Testing a local energy checked on a grid for a Hulthén potential with exponential terms

(a) A particle in three dimensions has H = −∇² + V with V = −2/(e^r − 1) − 4e^(−2r) (ħ²/2m = 1). E₀ is its lowest energy. The ground state has no node, so work among s states. On u = rψ, with u(0) = 0, H acts as −u″ + Vu. Put z = 1 − e^(−r) ∈ (0, 1), so that z′ = 1 − z and V = −2/z − 2 + 8z − 4z². Let C be the least value of Hξ/ξ at z = 1/4, 1/2 and 3/4, where ξ > 0 stands for u and has −ξ′/ξ = 9/4 − 5/(4z). Prove or refute the claim E₀ ≥ C.
(b) As in (a), with V = −2/(e^r − 1) − 16e^(−2r) (which becomes −2/z − 14 + 32z − 16z²) and −ξ′/ξ = 7/2 − 3/(2z).

Bounds are rounded outwards (lower ones down, upper ones up). Gaps and percentages come from the rounded numbers as printed.

(a) The local energy is −2/z − 2 + 8z − 4z² + (5/(4z²) − 5/(4z)) − (25/(16z²) − 45/(8z) + 81/16) = −5/(16z²) + 19/(8z) − 113/16 + 8z − 4z², with the values
  z = 1/4: −5 + 19/2 − 113/16 + 2 − 1/4 = −13/16
  z = 1/2: −5/4 + 19/4 − 113/16 + 4 − 1 = −9/16
  z = 3/4: −5/9 + 19/6 − 113/16 + 6 − 9/4 = −101/144
so C = −13/16 = −0.8125. But at z = 1/6 it is −45/4 + 57/4 − 113/16 + 4/3 − 1/9 = −409/144, which is lower, so Barta's inequality with ξ does not give C.

The state u = z e^(−ar) has ⟨zⁿ⁺¹⟩/⟨zⁿ⟩ = (n + 3)/(2a + n + 3), and kinetic energy a(a + 1). So ⟨H⟩ = a(a + 1) − 2(a + 1) − 2 + 24/(2a + 3) − 24/((a + 2)(2a + 3)), which has a minimum near a = 0.887, and a = 7/8 gives E₀ ≤ 105/64 − 15/4 − 2 + 96/19 − 768/437 < −0.8141. That is less than C, so the claim is false.

A valid lower bound. For real W(r), integrating ‖u′ + Wu‖² by parts gives H = A†A + U, with A = d/dr + W and U = V + W′ − W² (it is enough to treat u that vanish near r = 0). As A†A ≥ 0, E₀ ≥ inf U, and a number lies under U if the difference can be written with no negative term. With W = a/z + b, U = −(a² + a)/z² + (−2ab + a − 2)/z − b² − 2 + 8z − 4z², and inf U is largest near a = −1.00 and b = 2.00. For W = 2 − 1/z,
  W′ = 1/z² − 1/z and W² = 1/z² − 4/z + 4
  U = 1/z − 6 + 8z − 4z²
  z(U + 1) = 1 − 5z + 8z² − 4z³ = 4(1 − z)(z − 1/2)² ≥ 0
so E₀ ≥ −1.

So −1.0000 ≤ E₀ ≤ −0.8141, a gap of 23% of the binding energy. Numerically (uncertified) E₀ ≈ −0.81833. On the same scale the lower bound misses it by 22%, and the upper by 0.52%. C = −0.8125 lies above the numerical E₀ by 0.71% of that scale.

(b) The local energy is −2/z − 14 + 32z − 16z² + (3/(2z²) − 3/(2z)) − (9/(4z²) − 21/(2z) + 49/4) = −3/(4z²) + 7/z − 105/4 + 32z − 16z², with the values
  z = 1/4: −12 + 28 − 105/4 + 8 − 1 = −13/4
  z = 1/2: −3 + 14 − 105/4 + 16 − 4 = −13/4
  z = 3/4: −4/3 + 28/3 − 105/4 + 24 − 9 = −13/4
so C = −13/4 = −3.25. But at z = 1/6 it is −27 + 42 − 105/4 + 16/3 − 4/9 = −229/36, which is lower, so Barta's inequality with ξ does not give C.

The state u = z e^(−ar) has ⟨zⁿ⁺¹⟩/⟨zⁿ⟩ = (n + 3)/(2a + n + 3), and kinetic energy a(a + 1). So ⟨H⟩ = a(a + 1) − 2(a + 1) − 14 + 96/(2a + 3) − 96/((a + 2)(2a + 3)), which has a minimum near a = 1.67, and a = 3/2 gives E₀ ≤ 15/4 − 5 − 14 + 16 − 32/7 = −107/28 < −3.82. That is less than C, so the claim is false.

A valid lower bound. With W = a/z + b, U = −(a² + a)/z² + (−2ab + a − 2)/z − b² − 14 + 32z − 16z², and inf U is largest near a = −1.00 and b = 2.81. For W = 3 − 1/z,
  W′ = 1/z² − 1/z and W² = 1/z² − 6/z + 9
  U = 3/z − 23 + 32z − 16z²
  z(U + 43/8) = 3 − 141z/8 + 32z² − 16z³ = (z − 3/8)²(77/4 − 16z) + (3/4)(z − 5/8)² ≥ 0
so E₀ ≥ −43/8 > −5.38.

So −5.38 ≤ E₀ ≤ −3.82, a gap of 40% of the binding energy. Numerically (uncertified) E₀ ≈ −3.948. On the same scale the lower bound misses it by 36%, and the upper by 3.2%. C = −3.25 lies above the numerical E₀ by 18% of that scale.